Two-sided bounds on the π ionization energies of 2-chloroaniline

2-Chloroaniline, C₆H₆ClN, is the planar ring C(NH₂)–C(Cl)–CH–CH–CH–CH, numbered 1 to 6 in that order, with N7 on C1 and Cl8 on C2. The ring atoms lie on a circle in the yz plane, with z pointing from its centre to C1 and numbers increasing from +z towards +y, and outside bonds are radial (120° angles within substituents). It has C1–C2 = 1.41, C2–C3 = 1.39, C3–C4 = 1.40, C4–C5 = 1.40, C5–C6 = 1.39, C6–C1 = 1.41, C1–N7 = 1.37, C2–Cl8 = 1.75, N–H = 1.01 and C–H = 1.09 Å. Ĥ is the Coulomb Hamiltonian of 10 π electrons (56 more are frozen) in 8 orbitals: π₁² π₂² π₃² π₄² π₅² of Hartree–Fock (RHF) in cc-pVDZ, and the 3 virtual π combinations closest to the STO-3G space. Its rounded integrals define a finite-basis problem, not the continuum one. Energies are in eV, with totals counted from E(RHF) = −744.674 Eh. The Fock levels are π₁ −15.23 (23% on C1), π₂ −12.99 (61% on Cl8), π₃ −12.17 (29% on N7), π₄ −9.18 (26% on C6), π₅ −7.84 (27% on C4), π₆ 6.24 (28% on C5), π₇ 6.78 (36% on C1) and π₈ 12.52. Percentages are uncertified weights of orbitals on atoms and, below, of vectors in excitations i → a of the RHF determinant (only the largest are listed).

ψ is the lowest of 1176 ¹A′ states (in Cs). Bound the vertical ionization energies I₁ ≤ I₂ ≤ …, counted within each symmetry, to ²A″ states of C₆H₆ClN⁺ in the same orbitals, with trial spaces of up to n + 1 holes and n particles (1h, 2h1p, …) and sharp floors under higher levels. Bounds are rounded outwards. Widths are taken from the printed bounds; other table entries, intermediate steps and diagnostics use unrounded values.

As exceptions, the intervals for I + ε and comparisons between bounds come from the printed numbers. In the tables, the Ritz value θ₁ is an upper bound, and so is rounded up.

A converged Temple bound fixes ψ's energy at −1.7557. Counted from there, Ritz values θ_j are upper bounds on I_j. Let W be the Gram matrix of their residuals, with W₁₁ = σ₁². Let β_m be level m + 1, rounded down after an untimed diagonalization and proved by a Cholesky factorization, so that I_(m+1) ≥ β_m. If θ_m < β_m, the eigenvalues of the m×m matrix θ_j δ_jk − W_jk/√((β_m − θ_j)(β_m − θ_k)) are lower bounds on I₁ to I_m (Lehmann; Temple for m = 1).

²A″ has 2352 states, beginning with 89% π₅ hole, 88% π₄ hole, 74% π₃ hole and 78% π₂ hole, and β₁ = 9.02, β₂ = 11.10 and β₃ = 12.31. The bare π₅ hole has θ = 7.837 + 1.756, and 30% of its variance is from 2h1p terms; its largest part is 10% π₄² π₅ → π₆². At 3h2p, θ₁ = 7.728, θ₂ = 9.112, W₁₁ = 3.787, W₂₂ = 3.296 and |W₁₂| = 0.05228. Temple gives I₁ ≥ 7.728 − 3.787/(9.02 − 7.728) ≈ 4.79. For m = 2 the diagonal is 7.728 − 3.787/3.372 = 6.60 and 9.112 − 3.296/1.988 = 7.45, and the coupling 0.05228/√(3.372×1.988) = 0.0202, so I₁ ≥ 6.60 and I₂ ≥ 7.45.
space | size | ms | θ₁ | σ₁ | I₁ ≥ (m = 1) | I₁ ≥ (m = 2) | I₁ ≥ (m = 3) | I₂ without β₁ | I₃ without β₂
1h | 5 | 16 | 9.60 | 6.22 | – | −214 | – | [−16.08, 10.94] | ≤ 13.93
2h1p | 80 | 17 | 8.85 | 5.27 | −148 | −16.16 | – | [−3.48, 10.13] | ≤ 12.51
3h2p | 470 | 37 | 7.73 | 1.95 | 4.79 | 6.60 | 6.05 | [7.45, 9.12] | [8.08, 11.28]
4h3p | 1280 | 350 | 7.66 | 1.22 | 6.57 | 7.22 | 7.31 | [8.71, 9.05] | [9.66, 11.16]
5h4p | 2027 | 1700 | 7.628 | 0.244 | 7.585 | 7.610 | 7.615 | [9.011, 9.022] | [11.040, 11.112]
6h5p | 2312 | 2800 | 7.6271 | 0.114 | 7.6177 | 7.6233 | 7.6243 | [9.0197, 9.0213] | [11.096, 11.110]
At 6h5p, m = 3 is 3.4 times as tight as Temple.

The best bounds, including those from β, compare with Koopmans' theorem (ε is the Fock level, as rounded) as follows, for the distinct tabulated levels enclosed to within 2 eV:
state | largest part | I | width/I | Koopmans' −ε | I + ε
1 ²A″ | 89% π₅ hole | [7.6243, 7.6271] | 0.037% | 7.84 | [−0.2157, −0.2129]
2 ²A″ | 88% π₄ hole | [9.02, 9.0213] | 0.014% | 9.18 | [−0.1600, −0.1587]
3 ²A″ | 74% π₃ hole | [11.10, 11.110] | 0.090% | 12.17 | [−1.070, −1.060]